Free energy of the Ising model with four-spin terms on the square lattice

The infinite square lattice has a site at each integer (x,y). Bonds join sites that differ by (1,0) or (0,1). Each site has a spin + or −, and δᵢⱼ is 1 for equal spins and 0 otherwise. Likewise tᵢⱼₖₗ = 1 marks four spins whose product is +. The Boltzmann weight has a factor 3^δᵢⱼ for each bond and (1/2)^(tᵢⱼₖₗ) for each set of four sites that form a ring of bonds. Bound κ = lim Z^(1/N), where Z sums these weights on a rectangle of N sites with free boundaries. The free energy per site is −kT ln κ.

Bounds are rounded outwards (lower ones down, upper ones up), and the gaps between them come from the printed numbers.

Let λₙ and μₙ be the growth factors of Z per row on an open strip and on a cylinder, with rows of n sites. Building Z column by column instead uses a matrix S that is symmetric, because the weights are mirror symmetric. Rayleigh's principle for S, with half of a strip as trial vector, gives κ^(n−m) ≥ λₙ/λₘ for odd m < n, and tr Sⁿ gives κⁿ ≤ μₙ for even n (Calkin–Wilf).

Each growth factor is the top eigenvalue of a transfer matrix T. Rows equivalent under spatial symmetry or exchanging + with − form one class. Entry (i, j) sums the weights of all rows of class j that can follow one of class i.

Strip of 1, on + alone: λ₁ = 4.
Strip of 2, on ++, +−: T = [15 6; 18 5], so λ₂ = 10 + √133 ≈ 21.533.
Cylinder of 2, joined both ways round, on ++, +−: 2T = [45 12; 108 5], so μ₂ = (25 + 4√106)/2 ≈ 33.091.
Strip of 3, on +++, ++−, +−+: T = [63 36 12; 54 57 6; 108 36 7] has the characteristic factor x³ − 127x² + 975x + 29295, so λ₃ ≈ 116.47.
Cylinder of 3, on +++, ++−: 2T = [189 108; 324 93], so μ₃ = (141 + 12√259)/2 ≈ 167.06.
Strip of 4, on ++++, +++−, ++−+, ++−−, +−+−, +−−+: 4T = [1107 540 360 162 72 108; 810 693 270 540 60 90; 1620 810 231 270 30 180; 486 1080 180 369 36 216; 1944 1080 180 324 41 54; 972 540 360 648 18 123] maps (27, 28, 35, 27, 40, 30) to (68103, 70404, 88395, 67545, 101036, 75870), so 67545/27 ≤ 4λ₄ ≤ 75870/30. Numerically, λ₄ ≈ 629.63.
Cylinder of 4, on ++++, +++−, ++−−, +−+−: 8T = [3321 2160 648 144; 4860 2313 1080 60; 2916 2160 1665 36; 11664 2160 648 41] maps (14, 18, 15, 30) to (99414, 127674, 105759, 213126), so 105759/15 ≤ 8μ₄ ≤ 213126/30. Numerically, μ₄ ≈ 886.50.
Strip of 5, on +++++, ++++−, +++−+, +++−−, ++−++, ++−+−, ++−−+, +−++−, +−+−+, +−−−+: 4T = [4941 2268 1512 972 756 432 648 432 144 324; 3402 2619 810 3240 648 684 810 360 72 378; 6804 2430 1845 3078 324 270 1080 342 84 324; 1458 3240 1026 3915 162 360 1026 540 72 648; 6804 3888 648 972 549 252 1512 432 36 1296; 5832 6156 810 3240 378 291 810 360 42 648; 2916 2430 1080 3078 756 270 1845 342 36 756; 5832 3240 1026 4860 648 360 1026 435 18 162; 11664 3888 1512 3888 324 252 648 108 61 756; 2916 2268 648 3888 1296 432 1512 108 84 549] maps (31, 32, 40, 30, 39, 44, 33, 42, 54, 33) to (421875, 432450, 544572, 411336, 535671, 600432, 447201, 570870, 741006, 452169), so 432450/32 ≤ 4λ₅ ≤ 535671/39. Numerically, λ₅ ≈ 3404.1.

Each eigenvalue lies between a Rayleigh quotient and the largest ratio (Tv)ᵢ/vᵢ of a positive vector (Collatz–Wielandt), and what follows uses those enclosures unrounded, or the exact values. The table skips some odd n, takes the best m, and gives the least gap so far in ln κ over the estimated entropy, Δ ≈ 0.51 per site.
n | m | κ ≥ | κ ≤ | gap/Δ | time
2 | 1 | 5.3831 | 5.7526 | 13% | <0.01 s
3 | 1 | 5.3960 | – | 13% | <0.01 s
4 | 3 | 5.4059 | 5.4566 | 1.8% | <0.01 s
5 | 3 | 5.4062 | – | 1.8% | <0.01 s
6 | 5 | 5.4064 | 5.4205 | 0.51% | <0.01 s
8 | 7 | 5.4065 | 5.4113 | 0.17% | <0.01 s
10 | 9 | 5.4065 | 5.4084 | 0.069% | 0.01 s
12 | 11 | 5.40651 | 5.40725 | 0.027% | 0.03 s
14 | 13 | 5.40651 | 5.40683 | 0.012% | 0.2 s
16 | 15 | 5.40651 | 5.40666 | 0.0054% | 0.6 s

Parity matters here: λ₃/λ₂ = 5.4090 exceeds κ.

Altogether 1.687603 ≤ ln κ ≤ 1.687632. With all weights raised to the powers 1 ∓ 0.02, μ₁₆ gives κ ≤ 5.28122 and κ ≤ 5.53583. As ln κ is convex in that power, chords to κ ≥ 5.40651 bound its slope, the mean log weight per site: 1.1723 ≤ ⟨ln w⟩ ≤ 1.1819. So the entropy has 0.5057 ≤ ln κ − ⟨ln w⟩ ≤ 0.5154.